A two-dimensional donor in a disc with a magnetic field: local-energy bounds

In effective atomic units, H = ½(−i∇ + A)² − 1/r acts in the 2D continuum region r < 4, with ψ = 0 at r = 4. The vector potential A_φ = 0.05r describes a uniform field B = 0.1. States go as e^(imφ). Bound E, the lowest level with m = −1, from both sides. Levels are counted within that sector.

Bounds, including intermediate ones, are rounded outwards (lower ones down, upper ones up). Gaps and shortfalls come from the printed numbers.

Here ½(m/r + A_φ)² = 0.5/r² − 0.05 + 0.00125r². The terms −0.05 + 0.00125r² are at least −0.05. Removing the wall at r = 4 lowers every level, to the Coulomb level n = 1 + 1/2 = 3/2, so E ≥ −1²/(2·1.5²) − 0.05 ≥ −0.2723. A share 0.7 of the kinetic energy holds −1/r above its level n = 3/2, −(2/9)/0.7. The other 0.3 sees the empty cavity, whose lowest level exceeds 0.4588, so E ≥ 0.3·0.4588 − (2/9)/0.7 − 0.05 ≥ −0.2299. The tangent 1/r ≤ (15/32)/r² + 8/15 turns the empty cavity's Bessel order 1 into 1/4. That function's first positive zero exceeds 2.78, so E ≥ 2.78²/32 − 8/15 − 0.05 ≥ −0.3419.

Put r = 4x and write the radial function as r f(x). On 0 < x < 1,
  Hf = [−25x f″ − 75f′ − (200 + 40x − 16x³)f]/(800x).
The boundary condition is f(1) = 0. If f > 0 inside, E lies between the extremes of the local energy e = Hf/f (Barta). For e to stay finite, f needs f′(0) = −(8/3)f(0) (the cusp) and f″(1) = −3f′(1).

For f = a₀ + a₁x + a₂x² + a₃x³ that means 8a₀ + 3a₁ = 0, a₀ + a₁ + a₂ + a₃ = 0 and 3a₁ + 8a₂ + 15a₃ = 0, so f = 21 − 56x + 51x² − 16x³ = (1 − x)(21 − 35x + 16x²). Then e = (20 − 225x − 38x² − 70x³ + 32x⁴)/(2100 − 3500x + 1600x²), which is least at x = 1 and greatest at x = 0, so −1.405 ≤ E ≤ 1/105.

Degree 4 allows:
  f = (1 − x)(21 − 35x + 25x² − 7x³) = 21 − 56x + 60x² − 32x³ + 7x⁴,
  f′ = −56 + 120x − 96x² + 28x³,
  f″ = 120 − 192x + 84x²,
  800x·Hf = −1640x + 2240x² + 136x³ − 1016x⁴ + 680x⁵ − 512x⁶ + 112x⁷,
  e = (−205 + 75x + 92x² − 35x³ + 50x⁴ − 14x⁵)/(2100 − 3500x + 2500x² − 700x³).
Expand both polynomials in x^j(1 − x)^(5 − j):
j | numerator | denominator | ratio
0 | −205 | 2100 | −0.098
1 | −950 | 7000 | −0.136
2 | −1658 | 9500 | −0.175
3 | −1359 | 6800 | −0.200
4 | −469 | 2600 | −0.180
5 | −37 | 400 | −0.093
The denominators are positive, so f has no other zero and e is a weighted mean of the ratios. Rows 3 and 5, rounded outwards, prove −0.200 ≤ E ≤ −0.092. Subdivision sharpens that to −0.174 ≤ E ≤ −0.092, with e least near x = 0.66.

Degree 6 does better:
  f = (1 − x)(30 − 50x + 42x² − 22x³ + 7x⁴ − x⁵) = 30 − 80x + 92x² − 64x³ + 29x⁴ − 8x⁵ + x⁶,
  f′ = −80 + 184x − 192x² + 116x³ − 40x⁴ + 6x⁵,
  f″ = 184 − 384x + 348x² − 160x³ + 30x⁴,
  800x·Hf = −3600x + 8800x² − 7800x³ + 2480x⁴ + 712x⁵ − 904x⁶ + 424x⁷ − 128x⁸ + 16x⁹,
  e = (−450 + 650x − 325x² − 15x³ + 74x⁴ − 39x⁵ + 14x⁶ − 2x⁷)/(3000 − 5000x + 4200x² − 2200x³ + 700x⁴ − 100x⁵).
Expand both polynomials in x^j(1 − x)^(7 − j):
j | numerator | denominator | ratio
0 | −450 | 3000 | −0.15000
1 | −2500 | 16000 | −0.15625
2 | −5875 | 37200 | −0.15793
3 | −7640 | 48800 | −0.15656
4 | −5986 | 38900 | −0.15388
5 | −2857 | 18800 | −0.15197
6 | −777 | 5100 | −0.15235
7 | −93 | 600 | −0.15500
Rows 2 and 0, rounded outwards, prove −0.15794 ≤ E ≤ −0.15000. Subdivision sharpens that to −0.15597 ≤ E ≤ −0.15000, with e least near x = 0.37.

The next level in the sector is Δ ≈ 0.968 higher. Polynomials fitted to flatten e about a numerical solution's energy, checked exactly, give:
degree | lower | upper | gap/Δ | seconds
5 | −0.162 | −0.147 | 0.015 | 0.007
7 | −0.15511 | −0.15495 | 1.7e-4 | 0.01
9 | −0.1550304 | −0.1550292 | 1.2e-6 | 0.02
11 | −0.1550297969 | −0.1550297905 | 6.6e-9 | 0.02

At E ≈ −0.1550 the eigenfunction's series begins 1 − 2.67x + 3.09x² − 2.24x³ + 1.21x⁴ − 0.540x⁵, and f/30 begins 1 − 2.67x + 3.07x² − 2.13x³ + 0.967x⁴ − 0.267x⁵. The printed f of degree 6 has ⟨r⟩ ≈ 1.881, against 1.881 for the eigenfunction (both uncertified). Its bounds are 0.0062 Δ apart, while its mean energy is only 5.3e-7 Δ above E (from unrounded values). The comparison bounds fall short of the best upper bound by 0.12 Δ (free atom), 0.077 Δ (shared kinetic energy) and 0.19 Δ (inverse-square tangent).

The sector's lowest level of H + g/r is concave in g, with slope ⟨1/r⟩. Local-energy bounds put it above −0.0916 at g = 0.1, above −0.2205 at g = −0.1 and below −0.1550 at g = 0. The two chords give 0.634 ≤ ⟨1/r⟩ ≤ 0.655.